Temple and Schur bounds for Mn₃Fe as a cubane

Sites 1, 2, 4 are Mn³⁺ (s = 2); site 3 is Fe³⁺ (s = 5/2). H = Σ J Sᵢ·Sⱼ over 6 bonds (model values, cm⁻¹):
J = 12 on 1–4, 2–4
J = 10 on 1–3, 2–3
J = 9 on 3–4
J = 4 on 1–2
Bound E(S), the lowest energy of total spin S, and find the ground state's spin.

Bounds are rounded outwards (lower ones down, upper ones up), and the squared elements w and the terms of Schur's sum are rounded up. Errors and differences come from the printed numbers.

With S(…) summing spins, H is H₀ = 4 S₁·S₂ + 12 S(1,2)·S₄ + 10 S(1,2,4)·S₃ plus V = −S₃·S₄. If S(1,2) and S(1,2,4) have spins a and b, H₀ has Kambe's levels ε = −4 a(a+1) + b(b+1) + 5 S(S+1) − 103.75. Also −S₃·S₄ ≥ −(5/2)×2 = −5.

By Weyl, a sector's nth level is at least its nth ε − 5; ρ is this bound for n = 2. Its first Kambe state has ⟨H⟩ = η ≥ E, where each bond of V adds J × projection factors × the dot product of the groups it joins. V's squared elements w to other states follow from 6j symbols, and only nonzero ones are listed. Temple gives E ≥ η − Σw/(ρ − η) if η < ρ. The Schur complement gives E ≥ L if L < ρ and Σ w/(ε − 5 − L) ≤ η − L.

S = 1/2, 9 multiplets: (a, b) = (4, 2) at ε = −174, (4, 3) at −168, (3, 2) at −142, (3, 3) at −136, …
  η = −174 − 1×(−2/3)×(−7) = −536/3, between −178.66667 and −178.66666, and ρ = −173.
  To (4, 3) at −168: w < 1.3889
  Temple: E ≥ −178.66667 − 1.3889/5.66666 ≥ −178.912.
  Schur: L = −178.902 works, as 1.3889/5.902 ≤ 0.23533 ≤ 0.23533.

S = 3/2, 15 multiplets: (a, b) = (4, 2) at ε = −159, (4, 3) at −153, (4, 4) at −145, (3, 1) at −131, …
  η = −159 − 1×(−2/3)×(−11/2) = −488/3, between −162.6667 and −162.6666, and ρ = −158.
  To (4, 3) at −153: w < 5.08
  Temple: E ≥ −162.6667 − 5.08/4.6666 ≥ −163.756.
  Schur: L = −163.578 works, as 5.08/5.578 ≤ 0.9108 ≤ 0.9113.

Diagonalization certifies −178.805938 ≤ E(1/2) ≤ −178.805937. Errors from that upper end, relative to η − E ≈ −178.66666 + 178.805937 = 0.139277, with Schur and Ritz keeping the lowest Kambe states exactly:
  Weyl: ≥ −179 (139%)
  Temple: ≥ −178.912 (76%)
  1 state: ≥ −178.902 (69%), ≤ −178.66666 (100%)
  2 states: ≥ −178.805938 (<0.01%), ≤ −178.805937 (<0.01%)
Second-order perturbation theory, −178.66666 − 1.3889/6 ≈ −178.898, is too low by 66% of η − E.

For other spins Weyl gives E(5/2) ≥ −139 from (4, 2), E(7/2) ≥ −104 from (4, 2), E(9/2) ≥ −59 from (4, 2), and no less for the rest. So S = 1/2 is lowest, by between −163.578 + 178.805937 = 15.227937 and −162.6666 + 178.805938 = 16.139338 cm⁻¹.